Weighted clusters for the spin-1/2 J–Q model on a planar tiling (3³.4; 3.4.9.4; 3.9.4.9), J = (1, 1, 1, 1), Q = 5

Spins 1/2 sit on an infinite planar tiling with the polygons (3³.4; 3.4.9.4; 3.9.4.9) around its vertices. Its 2D cell has nine sites (A1 to A3, B1 to B3, C1 to C3), and A2(0,−1) is A2 shifted by (0,−1) cells. Each cell's 18 bonds form four symmetry classes:
class 1, J₁ = 1: A1–B1, A1–B2, A2–B1, A2–B3, A3–B2, A3–B3 (making hexagons)
class 2, J₂ = 1: B1–C1, B1–C2, B2–C1, B2–C3, B3–C2, B3–C3 (making hexagons)
class 3, J₃ = 1: A1–A2(0,−1), A1–A3(1,−1), A2–A3(1,0) (making triangles)
class 4, J₄ = 1: C1–C2, C1–C3, C2–C3 (making triangles)
H = Σ J Sᵢ·Sⱼ − Q Σ R counts each bond once, with Q = 5 and ħ = 1. Each cell has a term R on the rings A1–B1–C1–B2, A2–B1–C2–B3 and A3–B2–C3–B3. On a ring 1–2–3–4, R = Π₁₂Π₃₄ + Π₁₄Π₂₃, with the singlet projector Πᵢⱼ = 1/4 − Sᵢ·Sⱼ. Bound the ground-state energy per site, e.

Bounds are rounded outwards (lower ones down, upper ones up). Gaps and percentages come from the printed numbers.

Let c₁, c₂, c₃, c₄ be the means of ⟨S·S⟩ over each class and r that of ⟨R⟩ over the rings. Then e = (2/3)c₁ + (2/3)c₂ + (1/3)c₃ + (1/3)c₄ − (5/3)r. One bond has S·S = −3/4, 1/4 at total spin 0, 1, with levels −0.75, 0.25. R lies between 0 and 3/2. Term by term, e ≥ −2 × 0.75 − (1/3) × 7.5 = −4.0000.

Any state bounds e from above. These repeat a unit along the given cell vectors, perhaps with commuting or disjoint gates on top, so that interval arithmetic can evaluate them on the infinite lattice.
optimized unit | repeated by | e ≤
27 unentangled spins | (2,−1) (1,−2) | −1.125 + 10⁻⁶
three 9-site clusters | (2,−1) (1,−2) | −1.9591
three 9-site clusters joined by three 4-site gates | (2,−1) (1,−2) | −1.9635

For Anderson's cluster bound, spread one cell's total couplings, 6 for c₁, 6 for c₂, 3 for c₃, 3 for c₄ and −15 for r, over the matching terms in a cluster, to make an operator W. Averaged over its symmetry copies, ⟨W⟩ = 9e in the ground state, so e ≥ λ/9 for its lowest eigenvalue λ. The weights can be tuned, and other terms added with weights that cancel over equivalent places, since neither changes that average. These are four of 34 clusters tried with tuned weights, each the best trade-off of bound and simplicity in its size range, except IV, picked as a weaker contrast:
I, a class-1 bond with five of its six neighbours and one further site: A1, B1, C1, B2, C2, A2, A3(1,−1), B3
II, a class-1 bond with its six neighbours and two further sites: A1, B1, C1, B2, C2, A3(1,−1), A2(0,−1), A2, B3, A3
III, B1 with its four neighbours and eight further sites: B1, C1, C2, C3, B2, B3, A3, A1, A2, A3(1,0), A3(1,−1), A1(0,1), A2(0,−1)
IV, a class-3 bond with its five neighbours and six further sites: A1, A2(0,−1), A3(1,−1), B2, B3(0,−1), B1, B1(0,−1), C1, C2(0,−1), C3, C3(0,−1), C2, C1(0,−1)

The table has certified lower bounds on e, with the number of free weights in brackets. The gap is from a row's best bound to the best trial state's energy, relative to 1.7552, that state's depth below the infinite-temperature energy −5/24.
cluster | sites | bonds by class | equal weights | tuned weights | added pair terms | added four-site terms | gap | seconds
I | 8 | 4+4+1+1 | −2.5443 | −2.1108 (7) | −2.1028 (13) | −2.0848 (67) | 6.9% | 0.4
II | 10 | 6+4+3+1 | −2.4105 | −2.0441 (11) | −2.0223 (28) | not run | 3.4% | 0.4
III | 13 | 6+6+6+3 | −2.0197 | −1.9970 (8) | −1.9964 (23) | not run | 1.9% | 2
IV | 13 | 4+8+3+6 | −3.0897 | −2.4030 (7) | −2.4012 (14) | not run | 25% | 2
On III, tuned weights close 40% of the gap from −2.0197 and added pair terms 1.1%. The 10 sites of II beat the 13 of IV by 0.3789.

Number the sites of III from 1 to 13. Each row's terms share its weight evenly.
for | terms | equal weight | mean in a ground state of that W | tuned weight
c₁ | 1–8, 1–9 | 2 | −0.348 | 3.15
c₁ | 5–7, 6–7 | 2 | −0.348 | 1.4
c₁ | 5–8, 6–9 | 2 | −0.348 | 1.45
c₂ | 1–2, 1–3 | 2 | −0.354 | 3.02
c₂ | 2–5, 3–6 | 2 | −0.354 | 1.18
c₂ | 4–5, 4–6 | 2 | −0.354 | 1.8
c₃ | 8–11, 9–10 | 1 | 0.000 | 1.18
c₃ | 8–13, 9–12 | 1 | 0.000 | 1.18
c₃ | 10–12, 11–13 | 1 | −0.750 | 0.64
c₄ | 2–3 | 1 | 0.173 | 1.16
c₄ | 2–4, 3–4 | 2 | 0.173 | 1.84
r | 8–1–2–5, 9–1–3–6 | −10 | 0.916 | −10.29
r | 7–5–4–6 | −5 | 0.916 | −4.71
Equal weights let c₃ be −0.750 on 10–12 but 0.000 on the equivalent 8–11. Tuning gives these two terms the weights 0.32 and 0.59, and both means become −0.190 in a mixture of the tuned W's lowest states. For total Sᶻ = 1/2, 3/2, 5/2, 7/2, 9/2, W's lowest levels are −17.9725, −17.9100, −17.4117, −16.8560, −8.6355, and no other sector goes below the least of them. With these rounded weights, interval Cholesky factorization proves W ≥ −17.9726, so e ≥ −1.9970.

The best lower bound is the table's entry for III with added pair terms, whose certificate isn't printed. So −1.9964 ≤ e ≤ −1.9635, which is 0.8385 to 0.8714 below the unentangled state's −1.125. Diagonalizing 18 sites with periods (1,0) (1,−2) gives an uncertified −1.9721.
uncertified mean | optimum of cluster III | best trial state | difference × coefficient in e
c₁ | −0.3451 | −0.3445 | 0.0004
c₂ | −0.3566 | −0.3570 | −0.0003
c₃ | −0.1873 | −0.0955 | 0.0306
c₄ | 0.1732 | 0.1736 | 0.0001
r | 0.9143 | 0.9131 | 0.0020
The last column adds up to 0.0328, which differs from cluster III's gap of 0.0329 owing to rounding.

Retuning cluster III, without added terms, at other values of Q gives these bounds, beside some of its uncertified means:
Q | e ≥ | r
2 | −1.0847 | 0.91
3 | −1.3882 | 0.91
4 | −1.6924 | 0.91
6 | −2.3018 | 0.91
7 | −2.6068 | 0.92
9 | −3.2171 | 0.92
Used as a trial state at another Q, the original ground state has energy e + (−(1/3)r)(Q − 5), which can't be below that row's bound. Since e ≤ −1.9635, Q = 9 gives r ≤ (−3.2171 + 1.9635)/(−4/3) ≤ 0.941 and Q = 2 gives r ≥ (−1.0847 + 1.9635)/1 ≥ 0.878.